Intermediate Hamiltonians for a potential that changes its power

In the continuum in three dimensions, H = −∇² + V(r) (ħ = 1, mass ½), with V(r) = 30r³/(1 + r). Bound the lowest level E with ℓ = 0 and with ℓ = 1, by splitting off a solvable harmonic Hamiltonian H₀ and projecting the rest on N functions. Errors, in brackets, are relative to the kinetic energy.

Bounds are rounded outwards (lower ones down, upper ones up). Errors come from the printed numbers.

Write H = H₀ + W with W > 0. By Cauchy–Schwarz, W ≥ Σ|i⟩(B⁻¹)ᵢⱼ⟨j| for any N functions, where Bᵢⱼ = ⟨i|1/W|j⟩. Bazley takes H₀'s lowest eigenstates, so the levels are bounded below by those of an N×N matrix, but capped at the first level of H₀ that is left out. Ritz's upper bound uses ⟨i|W|j⟩ in place of B⁻¹. Integrals and eigenvalues are enclosed in interval arithmetic, and errors are measured from the middle of a validated node count's interval. The tables give that matrix's lowest eigenvalue (the lower end of its enclosure), the cap, and the resulting bounds.

For ℓ = 0, 10.69668069 < E < 10.69668071, with a kinetic energy near 6.01, and the next level is between 27.60 and 27.61, with a kinetic energy near 15.3. The base potential 29.16r² − 242 leaves W = 242 − 29.16r² + 30r³/(1 + r). H₀'s levels begin −225.8, −204.2 and −182.6, and its first two reduced radial functions are r e^(−27r²/10) and (1 − 18r²/5)r e^(−27r²/10). In the first, ⟨1/W⟩ ≈ 0.00421855, whose inverse 237.048 replaces ⟨W⟩ ≈ 237.093. For N = 2, with normalized functions, B ≈ [[0.0042185526, −0.000058339710], [−0.000058339710, 0.0043031304]] and B⁻¹ ≈ [[237.09258, 3.2143838], [3.2143838, 232.43254]].
N | matrix's lowest | cap | lower | Ritz | lower, next level
1 | 11.248 | −204.2 | −205 (3590%) | 11.30 (10%) | −205 (1520%)
2 | 10.70315 | −182.6 | −183 (3220%) | 10.7043 (0.13%) | −183 (1380%)
3 | 10.696812 | −161 | −161 (2860%) | 10.69686 (0.0030%) | −161 (1230%)
4 | 10.69668413 | −139.4 | −140 (2510%) | 10.6966868 (0.00010%) | −140 (1100%)
6 | 10.696681079 | −96.2 | −97 (1790%) | 10.6966818 (0.000018%) | −97 (814%)
The cap sets the lower bound on E at N = 1, 2, 3, 4 and 6.

Lowering the base to 29.16r² − 270 makes W more nearly constant, but lowers the caps. In its lowest state, ⟨1/W⟩ ≈ 0.00377283, whose inverse 265.053 replaces ⟨W⟩ ≈ 265.093. For N = 2, with normalized functions, B ≈ [[0.0037728309, −0.000046577543], [−0.000046577543, 0.0038401693]] and B⁻¹ ≈ [[265.09266, 3.2153178], [3.2153178, 260.44418]].
N | matrix's lowest | cap | lower | Ritz | lower, next level
1 | 11.253 | −232.2 | −233 (4050%) | 11.30 (10%) | −233 (1700%)
2 | 10.70328 | −210.6 | −211 (3690%) | 10.7043 (0.13%) | −211 (1560%)
3 | 10.696816 | −189 | −189 (3320%) | 10.69686 (0.0030%) | −189 (1420%)
4 | 10.69668441 | −167.4 | −168 (2970%) | 10.6966868 (0.00010%) | −168 (1280%)
6 | 10.696681149 | −124.2 | −125 (2260%) | 10.6966818 (0.000018%) | −125 (997%)
The cap sets the lower bound on E at N = 1, 2, 3, 4 and 6.
The lowered base gives no better lower bound on E at any N up to 6.

For ℓ = 1, 18.6990716 < E < 18.6990717, with a kinetic energy near 10.4, and the next level is between 36.25 and 36.26, with a kinetic energy near 20.0. With the base 29.16r² − 242, H₀'s levels begin −215, −193.4 and −171.8, and its first two reduced radial functions are r²e^(−27r²/10) and (1 − 54r²/25)r²e^(−27r²/10). In the first, ⟨1/W⟩ ≈ 0.00426619, whose inverse 234.401 replaces ⟨W⟩ ≈ 234.462. For N = 2, with normalized functions, B ≈ [[0.004266187, −0.00006855490], [−0.00006855490, 0.004342347]] and B⁻¹ ≈ [[234.4608, 3.701556], [3.701556, 230.3486]].
N | matrix's lowest | cap | lower | Ritz | lower, next level
1 | 19.401 | −193.4 | −194 (2050%) | 19.47 (7.4%) | −194 (1150%)
2 | 18.7096 | −171.8 | −172 (1830%) | 18.712 (0.12%) | −172 (1040%)
3 | 18.699232 | −150.2 | −151 (1630%) | 18.69929 (0.0021%) | −151 (936%)
4 | 18.69907310 | −128.6 | −129 (1420%) | 18.6990743 (0.000025%) | −129 (826%)
6 | 18.699071835 | −85.4 | −86 (1010%) | 18.69907217 (5.0×10⁻⁶%) | −86 (611%)
The cap sets the lower bound on E at N = 1, 2, 3, 4 and 6.

Lowering the base to 29.16r² − 270 makes W more nearly constant, but lowers the caps. In its lowest state, ⟨1/W⟩ ≈ 0.00381086, whose inverse 262.408 replaces ⟨W⟩ ≈ 262.462. For N = 2, with normalized functions, B ≈ [[0.0038108613, −0.000054614821], [−0.000054614821, 0.0038713076]] and B⁻¹ ≈ [[262.4609, 3.702691], [3.702691, 258.3629]].
N | matrix's lowest | cap | lower | Ritz | lower, next level
1 | 19.408 | −221.4 | −222 (2310%) | 19.47 (7.4%) | −222 (1290%)
2 | 18.7098 | −199.8 | −200 (2100%) | 18.712 (0.12%) | −200 (1180%)
3 | 18.699238 | −178.2 | −179 (1900%) | 18.69929 (0.0021%) | −179 (1080%)
4 | 18.69907323 | −156.6 | −157 (1690%) | 18.6990743 (0.000025%) | −157 (966%)
6 | 18.699071865 | −113.4 | −114 (1280%) | 18.69907217 (5.0×10⁻⁶%) | −114 (751%)
The cap sets the lower bound on E at N = 1, 2, 3, 4 and 6.
The lowered base gives no better lower bound on E at any N up to 6.